Bounds on He₄H₂⁸⁺ (line, R = 1.25 bohr) carried over from other molecules

Two electrons move in the continuum around fixed nuclei: He(1), He(2), H(1), H(2), He(3) and He(4) lie on a line in that order, with spacing R, where R = 1.25. In atomic units Ĥ = h₁ + h₂ + 1/r₁₂, with h = −∇²/2 − 2/r_He(1) − 2/r_He(2) − 1/r_H(1) − 1/r_H(2) − 2/r_He(3) − 2/r_He(4). Energies omit the nuclear repulsion, 1/1.25 + 2·2/1.25 + 2·4/1.25 + 4·2/2.5 + 2·2/3.75 + 4/3.75 + 2·4/5 + 4/6.25 ≈ 17.973. The point group is D∞h, of whose rotations about the z axis only multiples of 45° are used to sort the states. How well do certified results for other charges and sizes bound the energy E of its lowest singlet and triplet, with no new integral?

Bounds are rounded outwards (lower ones down, upper ones up), with L/κ and its weighted sum rounded down and the cost of missing charge up. Percentages come from the printed numbers.

Let another molecule have the certified lower bound L, and fit on some of these centres when enlarged κ times. Scaling gives κT − ΣZ/r + 1/r₁₂ ≥ L/κ with its charges Z, where T is the kinetic energy. Averaging over equivalent placings shares those charges out. From a library of solved molecules of comparable charge and size, a linear program picks some, with weights w that use no more repulsion than Ĥ has (Σw ≤ 1), and leave a share t = 1 − Σwκ ≥ 0 of T. If charges totalling z are missing once w is rounded down, they and tT are bounded like a hydrogenic atom, which costs z²/t for singlets and 5z²/(8t) for triplets. Then E is at least Σ wL/κ less that cost. Each row names a molecule, its charges and the centres that it is put on, and κ is the first two centres' distance here over that in the molecule (rounded up if irrational).

singlets of diatomics | L | κ | Z at He(1) | Z at He(2) | Z at H(1) | L/κ | w
Li₂⁴⁺ (3, 3) on He(1), He(2) | −11.539 | 1.25/2 = 0.625 | 1.5 | 1.5 | 0 | −18.463 | 4/21
C₂¹⁰⁺ (6, 6) on He(1), He(2) | −44.857 | 1.25/1.25 = 1 | 3 | 3 | 0 | −44.857 | 17/42
N₂¹²⁺ (7, 7) on He(1), H(1) | −57.682 | 2.5/1.5 = 5/3 | 3.5 | 0 | 3.5 | −34.610 | 1/7
N₂¹²⁺ (7, 7) on He(2), H(2) | −57.682 | 2.5/1.5 = 5/3 | 0 | 3.5 | 3.5 | −34.610 | 1/7
weighted sum |  | 1 | 2 | 2 | 1 | −31.5618 | 37/42

No charge is missing, so E ≥ −31.5618.

singlets of up to four centres | L | κ | Z at He(1) | Z at He(2) | Z at H(1) | L/κ | w
LiHe₂H⁶⁺ (3, 2, 1, 2) on He(1), He(2), H(2), He(3) | −12.171 | 1.25/1.25 = 1 | 1.5 | 2 | 0.5 | −12.171 | 0.247
Be₄¹⁴⁺ (4, 4, 4, 4) on He(1), He(2), H(2), He(3) | −35.017 | 1.25/0.8 = 1.5625 | 2 | 4 | 2 | −22.411 | 0.131
LiHe₂H⁶⁺ (3, 2, 1, 2) on He(1), He(2), H(1), H(2) | −10.540 | 1.25/2 = 0.625 | 1.5 | 1 | 1.5 | −16.864 | 0.409
Be₂⁶⁺ (4, 4) on He(1), He(4) | −18.805 | 6.25/2.5 = 2.5 | 4 | 0 | 0 | −7.522 | 0.021
NC¹¹⁺ (7, 6) on He(1), He(2) | −56.939 | 1.25/1 = 1.25 | 3.5 | 3 | 0 | −45.552 | 0.19
weighted sum |  | 0.9973125 | 1.995 | 1.997 | 0.999 | −21.6523 | 0.998

With z = 2·0.005 + 2·0.003 + 2·0.001 and t = 0.0026875, E ≥ −21.6523 − 0.1206 = −21.7729.

singlets of up to six centres | L | κ | Z at He(1) | Z at He(2) | Z at H(1) | L/κ | w
He₅H⁹⁺ (2, 2, 2, 1, 2, 2) on He(1), He(2), H(1), H(2), He(3), He(4) | −12.810 | 1.25/1.25 = 1 | 2 | 2 | 1.5 | −12.810 | 1
weighted sum |  | 1 | 2 | 2 | 1.5 | −12.8100 | 1

No charge is missing (and a surplus only lowers the bound), so E ≥ −12.8100. From above, the library's best singlet trial function for this shape, that of He₅H⁹⁺ (2, 2, 2, 1, 2, 2) on He(1), He(2), H(1), H(2), He(3), He(4), with κ = 1, has T ≤ 3.957, 1/r₁₂ ≤ 0.488 and Σ1/r ≥ 1.025 at He(1), 2.163 at He(2), 2.101 at H(1), 1.369 at H(2), 1.692 at He(3) and 0.954 at He(4), so E ≤ 3.957 + (0.488 − 2·1.025 − 2·2.163 − 2.101 − 1.369 − 2·1.692 − 2·0.954) ≤ −10.693.

triplets of diatomics | L | κ | Z at He(1) | Z at He(2) | Z at H(1) | L/κ | w
Li₂⁴⁺ (3, 3) on He(1), He(2) | −11.508 | 1.25/2 = 0.625 | 1.5 | 1.5 | 0 | −18.413 | 4/21
C₂¹⁰⁺ (6, 6) on He(1), He(2) | −44.837 | 1.25/1.25 = 1 | 3 | 3 | 0 | −44.837 | 17/42
N₂¹²⁺ (7, 7) on He(1), H(1) | −57.681 | 2.5/1.5 = 5/3 | 3.5 | 0 | 3.5 | −34.609 | 1/7
N₂¹²⁺ (7, 7) on He(2), H(2) | −57.681 | 2.5/1.5 = 5/3 | 0 | 3.5 | 3.5 | −34.609 | 1/7
weighted sum |  | 1 | 2 | 2 | 1 | −31.5439 | 37/42

No charge is missing, so E ≥ −31.5439.

triplets of up to five centres | L | κ | Z at He(1) | Z at He(2) | Z at H(1) | L/κ | w
Be₄¹⁴⁺ (4, 4, 4, 4) on He(1), He(2), H(2), He(3) | −35.015 | 1.25/0.8 = 1.5625 | 2 | 4 | 2 | −22.410 | 0.33
LiHeH₂⁵⁺ (3, 2, 1, 1) on He(1), He(2), H(1), H(2) | −9.036 | 1.25/2.5 = 0.5 | 1.5 | 1 | 1 | −18.072 | 0.026
BeH₄⁶⁺ (4, 1, 1, 1, 1) on He(1), He(2), H(1), H(2), He(3) | −12.842 | 1.25/1.5 = 5/6 | 2 | 1 | 1 | −15.411 | 0.313
BeHe⁴⁺ (4, 2) on He(1), He(2) | −12.552 | 1.25/2 = 0.625 | 2 | 1 | 0 | −20.084 | 0.321
NBe⁹⁺ (7, 4) on He(1), He(2) | −40.643 | 1.25/1.25 = 1 | 3.5 | 2 | 0 | −40.643 | 0.008
weighted sum |  | 11977/12000 | 1.995 | 1.996 | 0.999 | −19.4610 | 0.998

With z = 2·0.005 + 2·0.004 + 2·0.001 and t = 23/12000, E ≥ −19.4610 − 0.1305 = −19.5915.

triplets of up to six centres | L | κ | Z at He(1) | Z at He(2) | Z at H(1) | L/κ | w
He₅H⁹⁺ (2, 2, 2, 1, 2, 2) on He(1), He(2), H(1), H(2), He(3), He(4) | −12.762 | 1.25/1.25 = 1 | 2 | 2 | 1.5 | −12.762 | 1
weighted sum |  | 1 | 2 | 2 | 1.5 | −12.7620 | 1

No charge is missing (and a surplus only lowers the bound), so E ≥ −12.7620. From above, the library's best triplet trial function for this shape, that of He₅H⁹⁺ (2, 2, 2, 1, 2, 2) on He(1), He(2), H(1), H(2), He(3), He(4), with κ = 1, has T ≤ 4.201, 1/r₁₂ ≤ 0.312 and Σ1/r ≥ 0.905 at He(1), 1.913 at He(2), 1.754 at H(1), 1.333 at H(2), 2.170 at He(3) and 1.224 at He(4), so E ≤ 4.201 + (0.312 − 2·0.905 − 2·1.913 − 1.754 − 1.333 − 2·2.170 − 2·1.224) ≤ −10.998.

Solving this system directly shows the losses. In brackets is each bound's distance from the direct upper bound, relative to the ionization energy (the ion's ground energy, from a separate trial function, less this level's upper bound: −5.847 + 11.419 = 5.572 for ¹Σg⁺, −5.847 + 11.419 = 5.572 for ³Σu⁺):

spin | direct enclosure | direct, without electron repulsion | carried lower bounds | carried upper bound
singlet | [−11.420023, −11.419883] | −11.698 (5.0%) | −31.5618 (361%), −21.7729 (186%), −12.8100 (25%) | −10.693 (13%)
triplet | [−11.4192999, −11.4192395] | −11.672 (4.5%) | −31.5439 (361%), −19.5915 (147%), −12.7620 (24%) | −10.998 (7.6%)